Glauber dynamics of the Ising model with mixed couplings on the star lattice 3.12.12

Every site of the star lattice 3.12.12 (each site has 2 triangle bonds and 1 linking bond) has a spin + or −. A configuration's weight has a factor 5/2 per triangle bond with equal spins and 3/5 per linking bond with equal spins. At rate 1 each site is redrawn given the rest. Bound the generator's least nonzero decay rate Δ, for all large periodic systems whose sides are multiples of 6 cells.

All bounds and ranges are rounded outwards (lower limits down, upper ones up). The percentage width comes from the printed bounds.

Dobrushin's bound. A one-site difference between two coupled copies heals at rate 1. It spreads to a neighbour no faster than its influence, the total variation by which it changes that neighbour's law. So Δ ≥ 1 − Σ influence. Throughout, outside neighbours are treated as independent, even if shared or adjacent, which only adds cases. A site's law, as one neighbour (the partner) changes, with one row for each value of its odds:
other neighbours | odds +:− without the partner | P(+) if the partner is +, − | influence
triangle bond:
triangle +, linking + | 3:2 | 15/19, 3/8 | 63/152
triangle +, linking − | 25:6 | 125/137, 5/8 | 315/1096
triangle −, linking + | 6:25 | 3/8, 12/137 | 315/1096
triangle −, linking − | 2:3 | 5/8, 4/19 | 63/152
linking bond:
triangle ++ | 25:4 | 15/19, 125/137 | 320/2603
triangle +− | 1:1 | 3/8, 5/8 | 1/4
triangle −− | 4:25 | 12/137, 4/19 | 320/2603
Here 1 − (2·63/152 + 1·1/4) is −3/38, so it fails.

Pairs. Minus the generator is a sum H of projectors hₓ = 1 − (conditional average over site x), which commute unless adjacent, so H² ≥ H + Σ{h,h′} over bonds. Also {h,h′} ≥ −c(h + h′), with c the two sites' maximal correlation given the rest. The largest distinct values:
bond | their odds without each other | joint weights | c²
triangle | 3:2, 3:2 | [[45,12], [12,20]] | 756²/(57·32·57·32) = 3969/23104
linking | 1:1, 1:1 | [[3,5], [5,3]] | 16²/(8·8·8·8) = 1/16
So the largest c on each bond equals the largest influence, and this gains nothing on Dobrushin.

The coefficient of h may depend on the other sites, which h leaves alone. An exact check shows {h,h′} + ah + a′h′ ≥ 0 with these a, listed by the site's odds without its partner, for partner +, −:
linking bond: 25:4 → 0.113, 0.217; 1:1 → 0.251, 0.251; 4:25 → 0.217, 0.113
triangle bond: 3:2 → 0.415, 0.415; 25:6 → 0.363, 0.277; 6:25 → 0.277, 0.363; 2:3 → 0.415, 0.415
Over its bonds, a site's a add up to 0.113 + 2·0.415 = 0.943 amid triangle ++, linking +; 0.217 + 2·0.363 = 0.943 amid triangle ++, linking −; 0.251 + 0.415 + 0.277 = 0.943 amid triangle +−, linking +; 0.251 + 0.277 + 0.415 = 0.943 amid triangle +−, linking −; 0.217 + 2·0.363 = 0.943 amid triangle −−, linking +; 0.113 + 2·0.415 = 0.943 amid triangle −−, linking −. The largest possible sum is 0.943, so Δ ≥ 0.057.

Clusters. A semidefinite program shares the products in H² among the bonds and the connected sets of k sites, so that each set's Σb{h,h′} + Σah is ≥ 0 for every boundary. Then Δ ≥ 1 − Σa, summed over the sets that contain a site.
k | shapes | boundary cases | Δ ≥ (each a constant) | Δ ≥ (each a depends on the neighbours) | unknowns in the latter | seconds
2 | 2 | 16 | fails (≈ −0.079) | 0.0585 | 14 | 0.03
3 | 2 | 44 | 0.0723 | 0.129 | 46 | 0.09
4 | 3 | 82 | 0.105 | 0.138 | 76 | 0.7
5 | 3 | 148 | 0.123 | 0.143 | 125 | 5
Without the positive products of non-neighbours, k = 5 gives 0.135.

Upper bound. Δ ≤ ⟨H²⟩/⟨H⟩ for any test function. Take Σεₓuₓ, with u = 1, −1 on +, − and ε changing sign across linking bonds only. With dₓ = hₓuₓ, the ratio is 1 + 2Σ_bonds Re(ε*ε′)⟨dd′⟩/Σ_sites |ε|²⟨d²⟩. Each average lies between its extremes over all boundary conditions of a surrounding patch:
patch | ⟨d²⟩ | ⟨dd′⟩ triangle | ⟨dd′⟩ linking | Δ ≤
6 sites (0.01 s) | 0.522 to 0.598 | −0.205 to −0.178 | 0.0793 to 0.0881 | 0.273
10 sites (0.02 s) | 0.552 to 0.572 | −0.2 to −0.189 | 0.0818 to 0.0865 | 0.197
14 sites (0.03 s) | 0.559 to 0.568 | −0.197 to −0.193 | 0.0833 to 0.0858 | 0.174
20 sites (0.7 s) | 0.561 to 0.566 | −0.197 to −0.194 | 0.0844 to 0.0851 | 0.166
Per cell, the last is 1 + (−12·0.194 − 6·0.0844)/(6·0.566). So 0.143 ≤ Δ ≤ 0.166, a width of 14% of the upper bound.